Exactly solvable pieces for the mixed-spin (1/2, 3/2) Heisenberg model on a partly triangle-decorated star lattice, J = (1, 1, 1)

Spins 1/2 (A sites) and 3/2 (B sites) sit on the infinite star lattice with an extra site joined to both ends of each bond of one kind. Its 2D cell has twelve sites (A1 to A6, B1 to B6), and A5(0,−1) is A5 shifted by (0,−1) cells. Each cell's 21 bonds form three symmetry classes:
class 1, J₁ = 1: A1–A2, A1–A3, A2–A3, A4–A5, A4–A6, A5–A6 (original bonds, making triangles)
class 2, J₂ = 1: A1–B1, A1–B4, A2–B1, A2–B2, A3–B2, A3–B4, A4–B3, A4–B5, A5–B3, A5–B6, A6–B5, A6–B6 (making hexagons)
class 3, J₃ = 1: A1–A5(0,−1), A2–A4, A3–A6(−1,0) (original bonds, making dimers)
H = Σ J Sᵢ·Sⱼ counts each bond once, with ħ = 1. Bound the ground-state energy per site, e.

Decimal bounds are rounded outwards (lower ones down, upper ones up). Gaps and percentages come from the printed numbers.

Let cₖ be the mean of ⟨S·S⟩ over class k. The classes have 1/2, 1 and 1/4 bonds per site, so e = (1/2)c₁ + c₂ + (1/4)c₃. An operator inequality on a small piece, averaged over its symmetry copies, constrains c₁, c₂ and c₃ in any state. Minimizing e under such constraints gives a lower bound. A piece's sites are numbered as listed, and a sum of spins shares its letter with its quantum number.

Single bonds allow −3/4 ≤ c₁, c₃ ≤ 1/4 for spins 1/2 and 1/2 and −5/4 ≤ c₂ ≤ 3/4 for spins 1/2 and 3/2, so e ≥ −29/16, with the optimum c = (−3/4, −5/4, −3/4).

Stars.
(a) On the three-arm star {A1, A5(0,−1), B1, B4}, K = S₂+S₃+S₄ and T = S₁+K give S₁·K = (1/2)T(T+1) − (1/2)K(K+1) − 3/8, with minimum −9/4 at (K, T) = (7/2, 3) (next −7/4 at (5/2, 2), then −5/4 at (3/2, 1)). Its bonds 1–3, 1–4 (class 2) and 1–2 (class 3) give 2c₂ + c₃ ≥ −9/4, which the last optimum's −13/4 violates.
(b) On the four-arm star {A1, A2, A3, B1, B4}, K = S₂+S₃+S₄+S₅ and T = S₁+K give S₁·K = (1/2)T(T+1) − (1/2)K(K+1) − 3/8, with minimum −5/2 at (K, T) = (4, 7/2) (next −2 at (3, 5/2), then −3/2 at (2, 3/2)). Its bonds 1–2, 1–3 (class 1) and 1–4, 1–5 (class 2) give 2c₁ + 2c₂ ≥ −5/2, which the last optimum's −4 violates.
By (a) and (b), e = (1/4)(2c₂ + c₃) + (1/4)(2c₁ + 2c₂) ≥ −9/16 − 5/8 = −19/16, now at c = (−1/4, −1, −1/4).

Simplices gain nothing, as c = (−1/4, −1, −1/4) still satisfies both inequalities kept for these pieces: 3c₁ ≥ −3/4, from equal weights on the triangle {A1, A2, A3}; and c₁ + 2c₂ ≥ −9/4, from equal weights on the triangle {A1, A2, B1}.

Complete multipartite pieces gain nothing, as c = (−1/4, −1, −1/4) still satisfies the one inequality kept for these pieces: 2c₁ + 2c₂ ≥ −3, from equal weights on the square {A1, A2, A3, B1} (opposite corners first).

Pieces with weighted inner bonds.
(c) On the tailed triangle {A1, B4, A2, B1}, K = S₃+S₄, L = S₂+K and T = S₁+L give 4S₁·L + S₃·S₄ = 2T(T+1) − 2L(L+1) + (1/2)K(K+1) − 15/4, with minimum −33/4 at (K, L, T) = (1, 5/2, 2) and (2, 7/2, 3) (next −25/4 at (1, 3/2, 1) and (2, 5/2, 2)). Its bonds 1–3 (class 1) and 1–2, 1–4, 3–4 (class 2), counted with their weights, give 4c₁ + 9c₂ ≥ −33/4, which the last optimum's −10 violates.
(d) On the 5-site piece {A1, A5(0,−1), B4, A2, B1}, K = S₄+S₅, L = S₂+S₃+K and T = S₁+L give 4S₁·L + S₄·S₅ = 2T(T+1) − 2L(L+1) + (1/2)K(K+1) − 15/4, with minimum −37/4 at (K, L, T) = (1, 3, 5/2) and (2, 4, 7/2) (next −29/4 at (1, 2, 3/2) and (2, 3, 5/2)). Its bonds 1–4 (class 1), 1–3, 1–5, 4–5 (class 2) and 1–2 (class 3), counted with their weights, give 4c₁ + 9c₂ + 4c₃ ≥ −37/4, which the last optimum's −11 violates.
(e) On the bow tie {A1, A2, B1, A3, B4}, K = S₂+S₃, L = S₄+S₅, M = K+L and T = S₁+M give 4S₁·M + S₄·S₅ + S₂·S₃ = 2T(T+1) − 2M(M+1) + (1/2)L(L+1) + (1/2)K(K+1) − 6, with minimum −17/2 at (K, L, M, T) = (1, 1, 2, 3/2), (1, 2, 3, 5/2) and (2, 2, 4, 7/2) (next −13/2), up to swapping like groups of sites. Its bonds 1–2, 1–4 (class 1) and 1–3, 1–5, 2–3, 4–5 (class 2), counted with their weights, give 8c₁ + 10c₂ ≥ −17/2, which the last optimum's −12 violates.
By (c), (d) and (e), e = (1/32)(4c₁ + 9c₂) + (1/16)(4c₁ + 9c₂ + 4c₃) + (1/64)(8c₁ + 10c₂) ≥ −33/128 − 37/64 − 17/128 = −31/32, now at c = (3/16, −1, −1/4).

Trial states give upper bounds.
Put A4, A5, A6, B1, B2 and B4 down and A1, A2, A3, B3, B5 and B6 up in every cell. Then 0 of 6, 12 of 12 and 3 of 3 bonds are antiparallel, so c = (1/4, −3/4, −1/4) and e ≤ −11/16 = −0.6875.
On each antiparallel bond, with i up and j down, now apply exp(−2iθ SˣᵢSʸⱼ), and write s = sin θ, u = cos θ. These gates commute, and a partner of spin S shortens a site's mean spin by u^(2S). Summing 2S over a site's partners gives m = 7 (A1, A2, A3, A4, A5, A6) and 2 (B1, B2, B3, B4, B5, B6). With g = uᵐ⁻¹, a gated bond's ⟨S·S⟩ is multiplied by gᵢgⱼ + s(gᵢ + gⱼ), and any other's by u^(2S) for each partner that its ends don't share:
  c₁ = (1/4)u⁸
  c₂ = −(3/4)u⁷ − (3/4)su − (3/4)su⁶
  c₃ = −(1/4)u¹² − (1/2)su⁶
At s = 0.26, c ≈ (0.1890, −0.9334, −0.2696) and e ≤ −0.9063.
Or isolate the triangles {A1, A2, B1} and {A4, A5, B3} and the two-arm stars {A3, B2, B4} and {A6, B5, B6}, repeated in every cell. Rotation-averaged ground states make all other bonds vanish. On {A1, A2, B1}, T = S₁+S₂+S₃ gives S₁·S₂ + S₁·S₃ + S₂·S₃ = (1/2)T(T+1) − 21/8, with minimum −9/4 at T = 1/2. On {A3, B2, B4}, K = S₂+S₃ and T = S₁+K give S₁·K = (1/2)T(T+1) − (1/2)K(K+1) − 3/8, with minimum −2 at (K, T) = (3, 5/2). So e ≤ (−2 × 9/4 − 2 × 2)/12 = −17/24 < −0.7083.

Each row keeps the pieces above it, except in the last column. Gaps run from the exact fractions above to the −0.9063 of the gated state, relative to its magnitude.
pieces added | inequalities kept for these pieces (the strongest for each left side) | e ≥ | gap | e ≥ from these and single bonds
single bonds | 6 | −1.8125 | 99.99% | −1.8125
stars | 13 | −1.1875 | 31% | −1.1875
simplices | 2 | −1.1875 | 31% | −1.3125
complete multipartite pieces | 1 | −1.1875 | 31% | −1.5625
pieces with weighted inner bonds | 31 | −0.9688 | 6.9% | −0.9688
The last column also rests on:
  for simplices, e = (1/4)c₃ + (1/2)(c₁ + 2c₂) ≥ −3/16 − 9/8 = −21/16
  for complete multipartite pieces, e = (1/2)c₂ + (1/4)c₃ + (1/4)(2c₁ + 2c₂) ≥ −5/8 − 3/16 − 3/4 = −25/16
Of the inequalities kept in all rows together, 39 aren't printed above, as no bound in the table needs them.

So −0.9688 ≤ e ≤ −0.9063. The gated state leaves slack 0.6054 in (c), 0.5270 in (d) and 0.6780 in (e). Multiplied by 1/32, 1/16 and 1/64, that is 30%, 53% and 17% of the gap of 0.0625. With e ≤ −0.9063, single bonds and the lettered inequalities force c₁ ≥ −0.437; −1.028 ≤ c₂ ≤ −0.500; c₃ ≤ 0.000.

Varying J₂ alone also uses:
  2c₂ ≥ −2, from equal weights on the two-arm star {A1, B1, B4}
  5c₁ + 2c₃ ≥ −9/4, from weights 2 (1–2, 1–3, 1–4) and 1 (3–4) on the tailed triangle {A1, A5(0,−1), A2, A3}
  8c₁ + 10c₂ + 4c₃ ≥ −19/2, from weights 4 (1–2, 1–3, 1–4, 1–5, 1–6) and 1 (3–4, 5–6) on the 6-site piece {A1, A5(0,−1), A2, B1, A3, B4}
The bound is then a broken line:
J₂ | optimal c | e ≥
0 to 5/8 | (−3/20, −53/100, −3/4) | −21/80 − (53/100)J₂
5/8 to 2 | (3/16, −1, −1/4) | 1/32 − J₂